Bose–Bose mixture on the simple cubic lattice at filling 1/4 + 1/4

Each site of the infinite simple cubic lattice holds any number of bosons a and b, with n = n_a + n_b. A site has 6 neighbours.
H = −Σ_⟨ij⟩ K_ij + Σ u_i, with K_ij = a_i†a_j + ¼b_i†b_j + h.c. and u = 6n_a(n_a − 1) + 6n_b(n_b − 1) + 9n_a n_b.
Bound e, the lowest energy per site at mean density ⟨n_a⟩ = 1/4 and ⟨n_b⟩ = 1/4.

Bounds and percentage ranges are rounded outwards (lower ends down, upper ends up). Gaps and other percentages come from the printed numbers.

Anderson's bound writes H as a sum of overlapping cluster Hamiltonians h, each at least its lowest level. A chemical potential handles the density: replacing u by v = u + 3.8n_a − 0.7n_b shifts e by 0.775. Each h conserves N = Σ n, so small N can be diagonalized (levels at or near the minimum are rounded down, to certified floors). For the tail of large N, h is bounded by a sum of one-site floors, since K_ij ≤ κ_i + κ_j with κ = n_a + ¼n_b, and minimizing over the composition gives u ≥ (21/4)n² − 6n. Of the coefficients of n_a and n_b, the lower is used for n.
A bond has h = −K₁₂ + (1/6)(v₁ + v₂). On |a, b⟩, |ab, 0⟩ (symmetrized) it is [31/60, −5/4; −5/4, 121/60]. For N = 0…2 the lowest levels, with their (N_a, N_b), are 0, −0.3667 (1, 0), −0.351 (0, 2). For whole n the floor is 0.875n² − (41/30)n ≥ n − 179/120 on each end, so h ≥ N − 179/60, which is at least 0.0166 from N = 3 on. So e ≥ −0.775 + 3 × (−0.3667) ≥ −1.876.

For the star of bonds around a site, let h be 0.53u + 1.8n_a − 0.08n_b at the centre, plus the mean of 0.47u + 1.78n_a − 0.11n_b − 3K over its 6 neighbours. For N = 0…6 the lowest levels, with their (N_a, N_b), are 0, −0.389 (1, 0), −0.572 (2, 0), −0.6157 (3, 0), −0.611 (0, 4), −0.61 (0, 5), −0.559 (0, 6), and none is below −0.397 from there to N = 11. For whole n the floor is 2.7825n² − 4.38n ≥ 0.6n − 2.1975 on the centre and 0.41125n² − (101/150)n ≥ 0.6n − 541/600 on each of 6 tips, so h ≥ 0.6N − 7.6075, which is at least −0.4075 from N = 12 on. The stars add up to H with u replaced by u + 3.58n_a − 0.19n_b, so e ≥ −0.8475 − 0.6157 ≥ −1.464.

Trial states bound e from above. The best Gutzwiller product of one-site states that was found has probabilities P(0), P(1), … ≈ 0.526, 0.449, 0.025, <0.001, … with |⟨a⟩| = 0.46 and |⟨b⟩| = 0.43. From its unrounded amplitudes, on-site energy 0.2648 and hopping −1.5636 give e ≤ −1.298. Products of clusters of 2 sites, holding 1/6 of the bonds, give −1.303. Those of 3 sites, holding 2/9 of the bonds, give −1.305.

In the table, a cluster's bonds first have equal weights within a class, each with its share of its ends. Then each u, n_a, n_b and bond gets its own weight. The chemical potential is optimized for every entry. Sectors up to the listed N are certified one by one, on symmetric states, which hold the lowest level by Perron–Frobenius. Gaps from the reweighted bounds to −1.305 are relative to T = 1.57, the size of the hopping energy in the cluster product.
clusters | sites | N ≤ | states in the largest sector | e ≥ (equal) | e ≥ (reweighted) | gap | seconds
bonds | 2 | 18 | 50 | −1.876 | −1.876 | 36% | 0.7
pairs of adjacent bonds | 3 | 5 | 32 | −1.640 | −1.631 | 21% | 0.2
4-rings | 4 | 6 | 59 | −1.576 | −1.576 | 17% | 0.1
two 4-rings on one bond | 6, 6 | 9 | 8008 | −1.497 | −1.487 | 12% | 10
stars | 7 | 12 | 4288 | −1.463 | −1.462 | 10% | 6

For the stars, leaving the weights of n or of u unoptimized gives −1.462 or −1.462. With all weights free, also making equivalent sites agree on every P(n) up to n = 4 adds nothing visible. At the reweighted optimum (−1.462) the 7-site cluster has N = 3, 4 and 5 with weights 0.58, 0.33 and 0.09, and P(n) ≈ 0.514, 0.473, 0.013, <0.001, … on a site of degree 6, against 0.525, 0.450, 0.025, <0.001, … in the cluster product. Thus −1.462 ≤ e ≤ −1.305, and the Gutzwiller bound is too high by 0.44% to 11% of T.

With the hopping scaled by s, using reweighted 4-rings:
s | e ≥ | Gutzwiller e ≤
1/4 | −0.354 | −0.259
1/2 | −0.741 | −0.568
3/4 | −1.151 | −0.919
5/4 | −2.011 | −1.698
3/2 | −2.454 | −2.111
2 | −3.353 | −2.965
As e is concave in s, the true hopping energy at s = 1 is at least (−3.353 + 1.305)/1 = −2.048 and at most (−1.305 + 0.354)/0.75 = −1.268.